8 bosons with Coulomb and harmonic forces in 3D

In the 3D continuum (ħ = 1), 8 bosons have H = Σ pᵢ²/2 + Σ (−1/rᵢⱼ + 2rᵢⱼ²), with 28 pairs. Bound the lowest energy E at zero total momentum.

Final and intermediate bounds are rounded outwards (lower ones down, upper ones up), with their coefficients rounded in the safe direction. Gaps come from the printed numbers.

1. Hall and Post's identity. At zero total momentum Σ pᵢ² = Σ (pᵢ − pⱼ)²/8, so H is 1/4 of a sum over pairs of h = −∇² − 4/r + 8r².

2. A Coulomb envelope. Positive powers of r are convex in 1/r, so they lie above their tangents, and −∇² − g/r ≥ −g²/(2ℓ + 2)² at angular momentum ℓ.
Touching at r = 0.4, h ≥ −∇² + 3.84 − 5.024/r ≥ 3.84 − 5.024²/4 ≥ −2.471.
So E ≥ 7(−2.471) ≥ −17.30.

3. Local energies. If φu > 0 and Q = r(h − ε)(φu)/φ ≥ 0, then h ≥ ε at that angular momentum, by Barta's inequality. The polynomial u is the series solution of Q = 0, cut off and rounded down.
ε = −1.1, φ = exp(−2.1r − 0.7r²): Q = −ru″ − (2 − 4.2r − 2.8r²)u′ + (0.2 + 0.89r − 5.88r² + 6.04r³)u.
Then u = 1 + 0.1r gives Q ≥ 1.33r − 5.52r² + 5.45r³ + 0.604r⁴ ≥ r(r − 0.470)²(6.017 + 0.604r), term by term.
ε = −0.85, φ = exp(−3.2r − 0.7r²): Q = −ru″ − (2 − 6.4r − 2.8r²)u′ + (2.4 − 5.19r − 8.96r² + 6.04r³)u.
Then u = 1 + 1.2r + 0.895r² gives Q ≥ 1.776r² − 4.346r³ − 0.7712r⁴ + 5.405r⁵ ≥ r²(r − 0.57)²(5.39 + 5.405r), term by term.
ε = −0.79, φ = exp(−3.8r − 0.7r²): Q = −ru″ − (2 − 7.6r − 2.8r²)u′ + (3.6 − 9.45r − 10.64r² + 6.04r³)u.
Then u = 1 + 1.8r + 1.78r² + 0.904r³ gives Q ≥ 0.03r + 0.006r² + 3.900r³ − 9.017r⁴ + 1.132r⁵ + 5.460r⁶ ≥ r³(r − 0.6761)²(8.5150 + 5.460r), term by term.
ε = −0.74, φ = exp(−4.3r − 0.7r²): Q = −ru″ − (2 − 8.6r − 2.8r²)u′ + (4.6 − 13.55r − 12.04r² + 6.04r³)u.
Then u = 1 + 2.3r + 2.801r² + 2.024r³ + 0.8804r⁴ gives Q ≥ 0.004r + 0.0088r² + 0.00165r³ + 4.0799r⁴ − 9.5199r⁵ + 1.6249r⁶ + 5.3176r⁷ ≥ r⁴(r − 0.678)²(8.835 + 5.3176r), term by term.
The first polynomial gives E ≥ 7(−1.1) = −7.7, and the last E ≥ 7(−0.74) = −5.18.

4. A trial state. With all 8 in exp(−r²/2), the relative motion has the oscillator energy 21/2, half of it kinetic, and Σ⟨1/rᵢⱼ⟩ = 28·√(2/π) ≥ 22.340 and Σ⟨rᵢⱼ²⟩ = 28·3 = 84.

5. The upper bound. Stretching that state by t gives ⟨H⟩ ≤ 21/(4t²) − 22.34/t + 168t². At t = 0.32, E ≤ −1.33.

Result: −5.18 ≤ E ≤ −1.33. Relative to the trial state's kinetic energy, (21/4)/0.32² ≈ 51.3, the gaps are 31.1% (Coulomb envelope), 12.4% (first polynomial) and 7.5% (last polynomial). The pair's numerical solution, which guided each ε, would give −4.92 (uncertified).

Second case. 8 bosons have H = Σ pᵢ²/2 + Σ (−1/rᵢⱼ + 8rᵢⱼ²), with 28 pairs.

1. Hall and Post's identity. At zero total momentum Σ pᵢ² = Σ (pᵢ − pⱼ)²/8, so H is 1/4 of a sum over pairs of h = −∇² − 4/r + 32r².

2. A Coulomb envelope.
Touching at r = 0.32, h ≥ −∇² + 9.8304 − 6.097152/r ≥ 9.8304 − 6.097152²/4 ≥ 0.536.
So E ≥ 7·0.536 ≥ 3.75.

3. Local energies.
ε = 3.7, φ = exp(−3r − 1.4r²): Q = −ru″ − (2 − 6r − 5.6r²)u′ + (2 − 4.3r − 16.8r² + 24.16r³)u.
Then u = 1 + r gives Q ≥ 3.7r − 15.5r² + 7.36r³ + 24.1r⁴ ≥ r(r − 0.38)²(25.6 + 24.1r), term by term.
ε = 4.50, φ = exp(−3r − 2.2r²): Q = −ru″ − (2 − 6r − 8.8r²)u′ + (2 − 0.3r − 26.4r² + 12.64r³)u.
Then u = 1 + r + 1.28r² gives Q ≥ 0.02r + 0.02r² + 8.384r³ − 21.16r⁴ + 16.17r⁵ ≥ 0, as 21.16² ≤ 4·8.384·16.17.
ε = 4.64, φ = exp(−3.2r − 2.2r²): Q = −ru″ − (2 − 6.4r − 8.8r²)u′ + (2.4 − 1.68r − 28.16r² + 12.64r³)u.
Then u = 1 + 1.2r + 1.48r² + 0.24r³ gives Q ≥ 7.5936r³ − 20.576r⁴ + 11.948r⁵ + 3.0336r⁶ ≥ r³(r − 0.684)²(16.09 + 3.0336r), term by term.
ε = 4.71, φ = exp(−4r − 2.2r²): Q = −ru″ − (2 − 8r − 8.8r²)u′ + (4 − 7.51r − 35.2r² + 12.64r³)u.
Then u = 1 + 2r + 2.748r² + 1.861r³ + 1.103r⁴ gives Q ≥ 0.002r + 0.008r² + 0.01532r³ + 3.4126r⁴ − 0.23041r⁵ − 15.303r⁶ + 13.941r⁷ ≥ r⁴(r − 0.74)²(5.32 + 13.941r), term by term.
The first polynomial gives E ≥ 7·3.7 = 25.9, and the last E ≥ 7·4.71 = 32.97.

4. A trial state. As in the last case.

5. The upper bound. Stretching that state by t gives ⟨H⟩ ≤ 21/(4t²) − 22.34/t + 672t². At t = 0.247, E ≤ 36.61.

Result: 32.97 ≤ E ≤ 36.61. Relative to the trial state's kinetic energy, (21/4)/0.247² ≈ 86.1, the gaps are 38.2% (Coulomb envelope), 12.4% (first polynomial) and 4.2% (last polynomial). The pair's numerical solution would give 33.25 (uncertified).